Six neutrons in the 0i13/2 shell with a schematic force: bounds on the lowest I = 0 level

Six neutrons occupy one j = 13/2 orbit, a finite basis of 14 states. In MeV,
H = −3 n₂ + 2 n₆ − n₈ − n₁₀ − 3 n₁₂,
where n_J counts the pairs of angular momentum J = 0, 2, …, 12. Bound E, the lowest of the four levels with total spin I = 0.

Bounds are rounded outwards (lower ones down, upper ones up), and the certificate's collected terms down. Gaps and percentages come from the printed numbers.

⟨H⟩ depends only on the mean n_J ≥ 0, so minimizing it under any conditions that every state obeys bounds E from below. There are 6·5/2 = 15 pairs, so E ≥ 15·(−3) = −45. Written as a sum over pairs, I² fixes X = 6 n₂ + 20 n₄ + 42 n₆ + 72 n₈ + 110 n₁₀ + 156 n₁₂ at I(I + 1) + 6·4·j(j + 1) = 1170. These sum rules still give −45.00, at n₂ = 39/5 and n₁₂ = 36/5.

The square of the rank-k multipole operator (k = 2, …, 13) can't be negative. Recoupled into pairs, it is G_k = 6 + 2 Σ R_k(J) n_J ≥ 0, with R_k(J) = −14{13/2 13/2 J; 13/2 13/2 k} (a 6j symbol). With v particles unpaired (the seniority), the quasi-spin Casimir gives n₀ = (6 − v)(10 − v)/28. The levels divide into 1 with v = 0, 1 with v = 4 and 2 with v = 6, so n₀ ≤ 15/7.

Of these 13 inequalities the minimum violates five. Each step imposes the violated one that raises the bound most. Only the closest runners-up are named, and bounds come from the unrounded minima.
1. G₁₃ ≈ 6 − 2 n₀ − 1.3 n₂ − 0.4673 n₄ − 0.0885 n₆ − 0.008 n₈ − 0.0003 n₁₀ − 3×10⁻⁶ n₁₂ is −4.14 there. Imposing G₁₃ ≥ 0 gives E ≥ −33.50, at n₂ ≈ 4.58, n₈ ≈ 5.75 and n₁₂ ≈ 4.67. In its place, G₃ (which was −9.3) would give −34.27, G₅ (which was −3.1) would give −40.42 and G₁₀ (which was −1.5) would give −43.47.
2. G₅ = 6 − (184756 n₀ + 39083 n₂ − 81415 n₄ − 2886 n₆ + 64614 n₈ − 60159 n₁₀ + 73931 n₁₂)/92378 is −3.70 there. Imposing G₅ ≥ 0 gives E ≥ −31.14, at n₂ ≈ 4.59, n₈ ≈ 4.29, n₁₀ ≈ 2.65 and n₁₂ ≈ 3.48. In its place, G₁₀ (which was −2.4) would give −31.96.
3. G₃ = 6 − (48620 n₀ + 31603 n₂ + 2105 n₄ − 19994 n₆ − 16654 n₈ + 10725 n₁₀ + 17303 n₁₂)/24310 is −0.67 there. Imposing G₃ ≥ 0 gives E ≥ −30.31, at n₂ ≈ 4.37, n₈ ≈ 4.67, n₁₀ ≈ 2.68 and n₁₂ ≈ 3.29. In its place, G₁₀ (which was −1.8) would give −31.01.
4. G₁₀ = 6 + (50388 n₀ − 24225 n₂ + 14877 n₄ − 2910 n₆ − 17610 n₈ − 3607 n₁₀ − 117 n₁₂)/25194 is −1.9 there. Imposing G₁₀ ≥ 0 gives E ≥ −30.14, at n₂ ≈ 3.869, n₄ ≈ 1.361, n₈ ≈ 4.122, n₁₀ ≈ 1.269 and n₁₂ ≈ 4.380.
Now all 13 hold, and G₁₃ is no longer tight. For a certificate, subtract the conditions with rounded multipliers, collect terms, and give all 15 pairs the lowest coefficient:
H ≥ H − 1.069 G₅ − 1.236 G₃ − 0.09315 G₁₀ + 0.00275 (X − 1170)
≥ −17.6064 + 4.4237 n₀ − 0.8349 n₂ − 0.8352 n₄ + 1.0763 n₆ − 0.8360 n₈ − 0.8351 n₁₀ − 0.8353 n₁₂
≥ −17.6064 − 15·0.8360 ≥ −30.15. The unrounded certificate, which isn't printed, proves the stronger −30.14.
Leaving out one group at a time, the linear program falls to −43.47 without the odd-rank G_k and to −30.31 without the even-rank G_k, and can spare seniority.

Trial states in this sector bound E from above. The one of seniority 0, with n_J ≈ 2.14, 0.71, 1.29, 1.86, 2.43, 3.00, 3.57, gives E ≤ −14.57. One of greatest G₂, with n_J ≈ 1.58, 0.47, 2.86, 2.13, 1.66, 1.78, 4.52, gives E ≤ −14.16. The best I = 0 vector in 151 determinants (50 ms), with n_J ≈ 0.14, 1.94, 1.23, 1.50, 4.30, 3.45, 2.45, gives E ≤ −17.92. The best vector's excess of 12.23 MeV over −30.15 comes from the certificate's terms (multiplier times value in the unrounded state), led by 1.236·4.01 for G₃ (41%), 1.069·3.31 for G₅ (29%), 1.9123·1.50 for n₆ (23%) and 5.2597·0.137 for n₀ (6%).

For O of the form a†a†a† (T1) or a†a†a (T2), the three-body terms of O†O + OO† ≥ 0 cancel, which leaves 34 matrix conditions on the n_J, of size ≤ 7. Step 4 violates 22, above all T2 at rank 7/2. That one implies −85 n₀ − 72 n₂ + 145 n₄ + 75 n₆ − 33 n₈ + 76 n₁₀ − 49 n₁₂ ≥ 0, where step 4 has −335, and this cut alone gives −27.68. With all 34, a minimum (uncertified) has n_J ≈ 0.00, 2.68, 1.98, 0.73, 3.69, 2.30, 3.62.
conditions | E ≥ | gap | time
sum rules | −45.00 | 542% | <1 ms
linear program | −30.14 | 244% | 1 ms
+ T1 | −27.28 | 187% | 20 ms
+ T2 | −23.45 | 111% | 60 ms
Gaps to the upper bound are shares of the 5 MeV spread of the pair energies. So −23.45 ≤ E ≤ −17.92 MeV, with the lower bound from the T2 row, whose own certificate isn't printed.

Adding ⟨H⟩ ≤ −17.92 and extremizing each n_J encloses its mean in the true lowest state.
J | linear program | + T1, T2
0 | 0.00 to 1.93 | 0.00 to 1.41
2 | 0.29 to 4.27 | 1.00 to 3.13
4 | 0.00 to 6.14 | 0.18 to 3.99
6 | 0.00 to 5.27 | 0.40 to 3.79
8 | 0.00 to 8.66 | 0.85 to 6.27
10 | 0.00 to 8.65 | 0.77 to 6.18
12 | 0.00 to 6.11 | 1.03 to 4.71
An average state has n₂ = 75/91, so the lowest one has at least 1.2 times as many J = 2 pairs.